A characteristic polynomial for Rydberg atoms with blockade on a triangular prism

The bonds ⟨ij⟩ are 1–2, 1–3, 1–4, 2–3, 2–5, 3–6, 4–5, 4–6, 5–6. Each atom is 0 or 1 (excited, at energy δ), and bonded atoms are never both excited. Each allowed flip has amplitude −g. Enclose the lowest eigenvalue E₀ for
  (a) g = 2; δ = −3
  (b) g = 1; δ = −3
  (c) g = 3; δ = −2
  (d) g = 3; δ = 1

Bounds are rounded outwards (lower ones down, upper ones up). Percentages come from the rounded numbers as printed.

(a) No off-diagonal element is positive, so by Perron–Frobenius some ground state is nonnegative and has every symmetry. Up to the site permutations (1 5 3 4 2 6) and (1 2)(4 5), the amplitudes (with their weights) are ψ₁ on 000000 (1), ψ₂ on 100000 (6), ψ₃ on 100010 (6). The weight w counts the configurations that share an amplitude. H is symmetric for the squared norm Σ wψ², and ⟨H⟩ = Σ wψ(Hψ)/Σ wψ². On the amplitudes, H acts as
  (Hψ)₁ = −12ψ₂
  (Hψ)₂ = −2ψ₁ − 3ψ₂ − 4ψ₃
  (Hψ)₃ = −4ψ₂ − 6ψ₃
The sums of the principal minors, size by size, are −3 − 6 = −9; −24 + 2 = −22; 144. So q(x) = det(x − H) = x³ + 9x² − 22x − 144.

Expand about a whole number just below the spectrum: q(−10 + u) = u³ − 21u² + 98u − 24. The roots u are real because H is Hermitian, and positive because the signs alternate. With cₖ the coefficient of uᵏ, Σ 1/u = −c₁/c₀ and Σ 1/u² = (c₁² − 2c₀c₂)/c₀², and each sum exceeds the term of the lowest root. Σ 1/u = 49/12 gives E₀ ≥ −9.7552 (Newton's step), and Σ 1/u² = (98² − 2·24·21)/24² gives E₀ ≥ −10 + 24/√8596 ≥ −9.7412. The quotient of the sums is a weighted mean of the roots, so E₀ ≤ −10 + 98·24/8596 ≤ −9.7263. The trial state ψ = (10, 8, 9) has Hψ = (−96, −80, −86) and ⟨H⟩ = (−960 − 3840 − 4644)/(100 + 384 + 486) = −4722/485 ≤ −9.7360.

Hence −9.7412 ≤ E₀ ≤ −9.7360, a gap of 0.14% of the trial energy's depth below the best unsymmetrized configuration (at −6). Numerically (uncertified) E₀ ≈ −9.74089, so the upper bound has 94% of the slack.

(b) Now
  (Hψ)₁ = −6ψ₂
  (Hψ)₂ = −ψ₁ − 3ψ₂ − 2ψ₃
  (Hψ)₃ = −2ψ₂ − 6ψ₃
The minors add to −3 − 6 = −9; −6 + 14 = 8; 36. So q(x) = x³ + 9x² + 8x − 36.

Now q(−8 + u) = u³ − 15u² + 56u − 36. Σ 1/u = 14/9 gives E₀ ≥ −7.3572, and Σ 1/u² = (56² − 2·36·15)/36² gives E₀ ≥ −8 + 36/√2056 ≥ −7.2061. Their quotient gives E₀ ≤ −8 + 56·36/2056 ≤ −7.0194. The trial state ψ = (5, 6, 10) has Hψ = (−36, −43, −72) and ⟨H⟩ = (−180 − 1548 − 4320)/(25 + 216 + 600) = −6048/841 ≤ −7.1914.

Hence −7.2061 ≤ E₀ ≤ −7.1914, a gap of 1.2% of the trial energy's depth below the best unsymmetrized configuration (at −6). Numerically E₀ ≈ −7.1915, so the lower bound has over 99% of the slack.

(c) Now
  (Hψ)₁ = −18ψ₂
  (Hψ)₂ = −3ψ₁ − 2ψ₂ − 6ψ₃
  (Hψ)₃ = −6ψ₂ − 4ψ₃
The minors add to −2 − 4 = −6; −54 − 28 = −82; 216. So q(x) = x³ + 6x² − 82x − 216.

Now q(−12 + u) = u³ − 30u² + 206u − 96. Σ 1/u = 103/48 gives E₀ ≥ −11.5340, and Σ 1/u² = (206² − 2·96·30)/96² gives E₀ ≥ −12 + 96/√36676 ≥ −11.4988. Their quotient gives E₀ ≤ −12 + 206·96/36676 ≤ −11.4607. The trial state ψ = (8, 5, 4) has Hψ = (−90, −58, −46) and ⟨H⟩ = (−720 − 1740 − 1104)/(64 + 150 + 96) = −1782/155 ≤ −11.4967.

Hence −11.4988 ≤ E₀ ≤ −11.4967, a gap of 0.028% of the trial energy's depth below the best unsymmetrized configuration (at −4). Numerically E₀ ≈ −11.49788, so the upper bound has 56% of the slack.

(d) Now
  (Hψ)₁ = −18ψ₂
  (Hψ)₂ = −3ψ₁ + ψ₂ − 6ψ₃
  (Hψ)₃ = −6ψ₂ + 2ψ₃
The minors add to 1 + 2 = 3; −54 − 34 = −88; −108. So q(x) = x³ − 3x² − 88x + 108.

Now q(−9 + u) = u³ − 30u² + 209u − 72. Σ 1/u = 209/72 gives E₀ ≥ −8.6556, and Σ 1/u² = (209² − 2·72·30)/72² gives E₀ ≥ −9 + 72/√39361 ≥ −8.6371. Their quotient gives E₀ ≤ −9 + 209·72/39361 ≤ −8.6176. The trial state ψ = (10, 5, 3) has Hψ = (−90, −43, −24) and ⟨H⟩ = (−900 − 1290 − 432)/(100 + 150 + 54) = −69/8 = −8.625.

Hence −8.6371 ≤ E₀ ≤ −8.625, a gap of 0.14% of the trial energy's depth below the best unsymmetrized configuration (at 0). Numerically E₀ ≈ −8.6368, so the upper bound has 98% of the slack.